The mixture A₄B₂ in a one-dimensional trap, with contact forces

Four bosons A of mass 1 and two bosons B of mass 2 move in ℝ, each with p²/2m + ½mx² (ħ = ω = 1). A pair at distance r has V = 2δ(r) for AA, V = δ(r) for AB and V = 2δ(r) for BB. E is the ground-state energy.

Bounds, including those on the pairs' levels, are rounded outwards (lower ones down, upper ones up). The gap and its percentage come from the printed numbers.

The total mass is 4 + 4 = 8. Post's identity makes H − 1/2 a sum of pair terms ½wp² + ½kr² + V, with k = mm′/8 and w = (m + m′)²/(8mm′). For gδ(r) the lowest level is η√(wk), where 2Γ(¾ − η/2)/Γ(¼ − η/2) = −γ and γ = g/(w³k)^¼.
pair | number | k | w | √(wk) | γ | η | level ≥
AA | 6 | 1/8 | 1/2 | 0.2500 | 5.657 | 1.3172 | 0.3293
AB | 8 | 1/4 | 9/16 | 0.3750 | 2.177 | 1.1069 | 0.4150
BB | 1 | 1/2 | 1/2 | 0.50000 | 4.000 | 1.25319 | 0.6265
So E ≥ 0.5 + 6 × 0.3293 + 8 × 0.4150 + 0.6265 = 6.4223.

The internal kinetic energy of A₄ and B₂ can be reshared, since any normalized mix of pᵢ − P/N, pⱼ − P′/N′ and two species' relative momentum is conjugate to r, with P and P′ their total momenta. A share s from N bosons of total mass M gives like pairs w = 4s/M, and n unlike pairs √w = Σ√(s(N − 1)²/Mn) + √((M + M′)²/8MM′n). A gives 0.64 (was 1/2) to AA and 0.36 (was 1/2) to AB; B gives 0.42 (was 1/2) to AB and 0.58 (was 1/2) to BB (20 ms to optimize).
pair | w, rounded down | √(wk) | γ | η | level ≥
AA | 0.64 × 1 ≥ 0.64000 | 0.28284 | 4.70075 | 1.28487 | 0.3634
AB | [√(0.36 × 9/32) + √(0.42 × 1/32) + √(1/16)]² ≥ 0.46616 | 0.3414 | 2.50677 | 1.1440 | 0.3905
BB | 0.58 × 1 ≥ 0.58000 | 0.5385 | 3.579 | 1.2295 | 0.6620
Now E ≥ 0.5 + 6 × 0.3634 + 8 × 0.3905 + 0.6620 = 6.4664.

From above take exp(−½Σar²), with a = 0.00342 for AA, 0.155 for AB and 0.0768 for BB. A pair has ⟨r²⟩ = (1/2)R and ⟨δ⟩ = 1/√(πR), where R is its resistance in a network of conductances a. Modes within A have stiffness 4 × 0.00342 + 2 × 0.155 = 0.32368 and within B have stiffness 4 × 0.155 + 2 × 0.0768 = 0.7736. Energies are rounded up.
pair | R | (1/4)a(1/m + 1/m′) | (1/4)kR | ⟨V⟩ | all such pairs
AA | 2/0.32368 ≈ 6.179 | 0.0018 | 0.1931 | 0.4540 | 3.8934
AB | (3/4)/0.32368 + (1/2)/0.7736 + 1/1.240 ≈ 3.770 | 0.0582 | 0.2357 | 0.2906 | 4.6760
BB | 2/0.7736 ≈ 2.5853 | 0.0192 | 0.3232 | 0.7018 | 1.0442
With the centre of mass, E ≤ 10.1136.

So 6.4664 ≤ E ≤ 10.1136. The gap 3.6472 is 63% of the trial state's Σ|⟨V⟩| = 5.75, and resharing gained little. Gaussians of the unrounded widths overshoot the reshared levels by totals of 1.8576 for AA, 1.3337 for AB and 0.4191 for BB, leaving 0.0368 for the trial state's extra kinetic energy and rounding.

Changing only AB gives:
V for AB | A's share to AB | Post | reshared | upper
−δ(r) | 0.84 | −3.861 | −2.582 | 4.683
0.5δ(r) | 0.26 | 5.847 | 5.972 | 8.912
2δ(r) | 0.47 | 6.912 | 6.914 | 12.304